A renormalized lower bound for the spin-1 Heisenberg chain with a field along x

Each site n ∈ ℤ has a spin Sₙ of length 1 (ħ = 1), and

H = Σₙ [Sₙ·Sₙ₊₁ − 0.5 Sˣₙ].

Bound the ground-state energy per site, e, by consistent marginals that a matrix-product tensor compresses.

Bounds are rounded outwards (lower ones down, upper ones up). Gaps come from the printed numbers.

Turning every second spin by π about x makes the summand SˣₙSˣₙ₊₁ − SʸₙSʸₙ₊₁ − SᶻₙSᶻₙ₊₁ − 0.5 Sˣₙ, and all below is in that frame. Take the matrix-product state with A(+) = [[10, 0], [0, 0]], A(0) = [[1, 6], [−6, 1]] and A(−) = [[0, 1], [−1, −5]]. On the entries 11, 12, 22 of a symmetric M, its transfer map M → ΣAMAᵀ is [[101, 12, 37], [−6, −36, 1], [37, −2, 26]], with leading eigenvalue 115.83. Contracting with the left and right fixed points [[0.708, 0.026], [0.026, 0.292]] and [[0.708, −0.026], [−0.026, 0.292]] (shown rounded) gives ⟨SˣₙSˣₙ₊₁⟩ = −0.3231, ⟨SʸₙSʸₙ₊₁⟩ = 0.3494, ⟨SᶻₙSᶻₙ₊₁⟩ = 0.6402 and ⟨Sˣₙ⟩ = 0.0914, so e ≤ −1.358. Bond dimension χ = 48 gives e ≤ −1.403. The best product state found has −1.031, which puts the correlation energy at about 0.372. Gaps to −1.403, in brackets below, are fractions of that.

Minimizing the energy over density matrices of a window whose left and right marginals agree gives e ≥ −2.00001 on 2 sites (160%), −1.512 on 3 (29%), −1.50001 on 4 (26%) and −1.437 on 5 (9.1%), the last in 7 s.

Beyond four sites, keep only ω = (1⊗W⊗1)ρ(1⊗W⊗1)ᵀ, of side 9χ², where W sends the inner spins to the product of their matrices: ++ → [[100, 0], [0, 0]], +0 → [[10, 60], [0, 0]], +− → [[0, 10], [0, 0]], 0+ → [[10, 0], [−60, 0]], 00 → [[−35, 12], [−12, −35]], 0− → [[−6, −29], [−1, −11]], −+ → [[0, 0], [−10, 0]], −0 → [[−6, 1], [29, −11]], −− → [[−1, −5], [5, 24]], and so on. If R and L multiply in one more spin's matrix on the right and on the left, the next length's ω′ ⪰ 0 has tr_right ω′ = (1⊗R)ω(1⊗R)ᵀ and tr_left ω′ = (L⊗1)ω(L⊗1)ᵀ. The state is also averaged over the rotation by π about x, which the four-site ρ must respect. The true state meets all these conditions whatever the tensor, so each entry below is a lower bound on e. A column ends when it stalls, closes the gap or grows costly.

sites | side of ρ | the tensor above | a χ = 3 tensor with energy −1.383
6 | 729 | −1.439 (9.7%), 0.2 s | −1.437 (9.1%), 1 s
8 | 6561 | −1.432 (7.8%), 0.3 s | −1.426 (6.2%), 3 s
12 | 3¹² | −1.431 (7.5%), 0.4 s | −1.423 (5.4%), 6 s
16 | 3¹⁶ | −1.431 (7.5%), 0.6 s | −1.423 (5.4%), 9 s

Compression leaves a gap of 0.020 at best in this table, 1.7 times smaller than the 0.034 of five full sites. A random χ = 2 tensor gives −1.449 (12%) on 12 sites. Altogether −1.423 ≤ e ≤ −1.403. The lower bound comes from the table's entry for 16 sites and χ = 3, and the upper from the state with χ = 48, by separate certificates that are not printed.

uncertified mean, in the turned frame | optimum on 16 sites, χ = 3 | a trial state of large χ
SˣₙSˣₙ₊₁ | −0.4447 | −0.4163
SʸₙSʸₙ₊₁ | 0.4756 | 0.4774
SᶻₙSᶻₙ₊₁ | 0.4900 | 0.4896
Sˣₙ | 0.0248 | 0.0412